Ground-state bootstrap of a loop of four Josephson junctions

Superconducting islands 1, 2 and 3 and the ground, 0, are joined by the junctions 1–0, 1–3, 2–0 and 2–3. A junction of the default area, 1, has capacitance C and Josephson energy 10, in units of e²/2C. A further capacitance C joins 2–0. H = 4nᵀc⁻¹n + V, where c is the capacitance matrix in units of C, nⱼ = −i ∂/∂φⱼ counts Cooper pairs, with no cut-off, and
  V = −10 cos φ₁ − 10 cos φ₂ − 10 cos(φ₁ − φ₃) − 10 cos(φ₂ − φ₃).
Bound the ground energy E₀ on both sides.

Bounds, including derived ones, are rounded outwards (lower ones down, upper ones up). Gaps and growth factors come from the printed numbers.

Here c = [2, 0, −1; 0, 3, −1; −1, −1, 2], so the charging energy is (20n₁² + 8n₁n₂ + 24n₁n₃ + 12n₂² + 16n₂n₃ + 24n₃²)/7. The ground state is invariant under (φ₁, φ₂, φ₃) → (−φ₁, −φ₂, −φ₃). For an angle θ, write i[H, θ] = 2κm with [θ, m] = i, and V′ = i[m, V]. The stationarity of m sin tθ is the recursion 2κt⟨m cos tθ m⟩ = ⟨V′ sin tθ⟩ − ½κt³⟨cos tθ⟩. For instance, at t = 1:
  θ = φ₁: κ = 20/7, m = n₁ + 0.2n₂ + 0.6n₃, V′ = 10 sin φ₁ + 2 sin φ₂ + 4 sin(φ₁ − φ₃) − 4 sin(φ₂ − φ₃)
    ⟨m cos θ m⟩ = 0.875 − 0.25⟨cos φ₁⟩ + 0.35⟨cos φ₃⟩ − 0.875⟨cos 2φ₁⟩ − 0.175⟨cos(φ₁ + φ₂)⟩ + 0.175⟨cos(φ₁ − φ₂)⟩ − 0.35⟨cos(2φ₁ − φ₃)⟩ + 0.35⟨cos(φ₁ + φ₂ − φ₃)⟩ − 0.35⟨cos(φ₁ − φ₂ + φ₃)⟩
  θ = φ₁ − φ₃: κ = 20/7, m = 0.4n₁ − 0.2n₂ − 0.6n₃, V′ = 4 sin φ₁ − 2 sin φ₂ + 10 sin(φ₁ − φ₃) + 4 sin(φ₂ − φ₃)
    ⟨m cos θ m⟩ = 0.875 + 0.35⟨cos φ₃⟩ − 0.25⟨cos(φ₁ − φ₃)⟩ + 0.35⟨cos(φ₁ − φ₂)⟩ − 0.35⟨cos(2φ₁ − φ₃)⟩ + 0.175⟨cos(φ₁ + φ₂ − φ₃)⟩ − 0.175⟨cos(φ₁ − φ₂ − φ₃)⟩ − 0.875⟨cos(2φ₁ − 2φ₃)⟩ − 0.35⟨cos(φ₁ + φ₂ − 2φ₃)⟩

For a real periodic F, H is the local energy ε = (H exp F)/exp F plus a positive form in the operators ∂ⱼ − ∂ⱼF. Take
  F = cos φ₁ + 1.5 cos φ₂ + cos(φ₁ − φ₃) + cos(φ₂ − φ₃)
  ∂₁F = −sin φ₁ − sin(φ₁ − φ₃)
  ∂₂F = −1.5 sin φ₂ − sin(φ₂ − φ₃)
  ∂₃F = sin(φ₁ − φ₃) + sin(φ₂ − φ₃)
  ε = (−87 − 100 cos φ₁ − 104 cos φ₂ − 28 cos φ₃ + 20 cos 2φ₁ + 12 cos(φ₁ + φ₂) − 100 cos(φ₁ − φ₃) − 28 cos(φ₁ − φ₂) + 27 cos 2φ₂ − 100 cos(φ₂ − φ₃) + 16 cos(2φ₁ − φ₃) − 28 cos(φ₁ + φ₂ − φ₃) + 16 cos(φ₁ − φ₂ + φ₃) + 12 cos(φ₁ − φ₂ − φ₃) + 12 cos(2φ₂ − φ₃) + 20 cos(2φ₁ − 2φ₃) + 16 cos(φ₁ + φ₂ − 2φ₃) + 20 cos(2φ₂ − 2φ₃))/14
A sum of squares proves ε ≥ −29.11, so E₀ ≥ −29.11.

At level L, an operator O combines products of up to L of V's exponentials, and of up to L − 1 with one nⱼ. Every state has ⟨O†O⟩ ≥ 0, and the ground state is stationary and has ⟨O†[H, O]⟩ ≥ 0 too. The least and greatest ⟨H⟩ that they allow bound E₀, by exactly checked semidefinite duals. The gap is from the lower bound to the best trial energy, relative to the zero-point energy, E₀ − min V ≈ 11.8.

L | operators | lower, from ⟨O†O⟩ alone | lower | upper | gap | seconds
1 | 12 | −29.03 | −28.90 | none | 0.062 | 0.1
2 | 62 | −28.198 | −28.1793 | −23.96 | 4.3×10⁻⁴ | 6

Trial states give E₀ ≤ −25.54 (a product state) and E₀ ≤ −28.1742 (all |nⱼ| ≤ 9). With constraints left out at level 2:

restriction | lower | distance from the best trial energy grows by
only multiples of one term's angle | −28.1833 | ×1.8
no product of two exponentials | −28.223 | ×9.6
no new operator uses φ₁ | −28.192 | ×3.5
no new operator uses φ₁ − φ₃ | −28.192 | ×3.5
no new operator uses φ₂ | −28.192 | ×3.5

The constraints bound other means too. The last two columns are uncertified.

mean of | certified at level 2, with ⟨H⟩ ≤ the trial energy | an optimum of ⟨O†O⟩ ≥ 0 at level 1 | product state
cos φ₁ | [0.83623, 0.83714] | 0.84 | 0.86
cos(φ₁ − φ₃) | [0.83623, 0.83714] | 0.84 | 0.73
cos φ₂ | [0.87191, 0.87257] | 0.87 | 0.89
cos(φ₂ − φ₃) | [0.83623, 0.83714] | 0.84 | 0.75
n₁² | [1.0181, 1.0237] | 0.88 | 0.83
n₁n₂ | [−0.0023, 0.0023] | 0 within 10⁻⁴ | 0 within 10⁻⁴
n₃² | [1.0181, 1.0237] | 0.88 | 0.73

O = −0.1 sin φ₁ − sin φ₂ + 0.1 sin(φ₁ − φ₃) − 0.1 sin(φ₂ − φ₃) has zero mean, ⟨O[H, O]⟩ ≤ 1.622 and ⟨O²⟩ ≥ 0.251, so E₁ − E₀ ≤ 6.463 (diagonalization gives 6.267). With a flux phase of π on junction 2–3 instead, level 2 and a trial state put E₀ in [−18.717, −18.647], higher by at least 9.45. The harmonic approximation min V + ½Σω, with min V ≈ −40 and ω ≈ 6.76, 8.94, 8.94, gives −27.68, which is provably too high.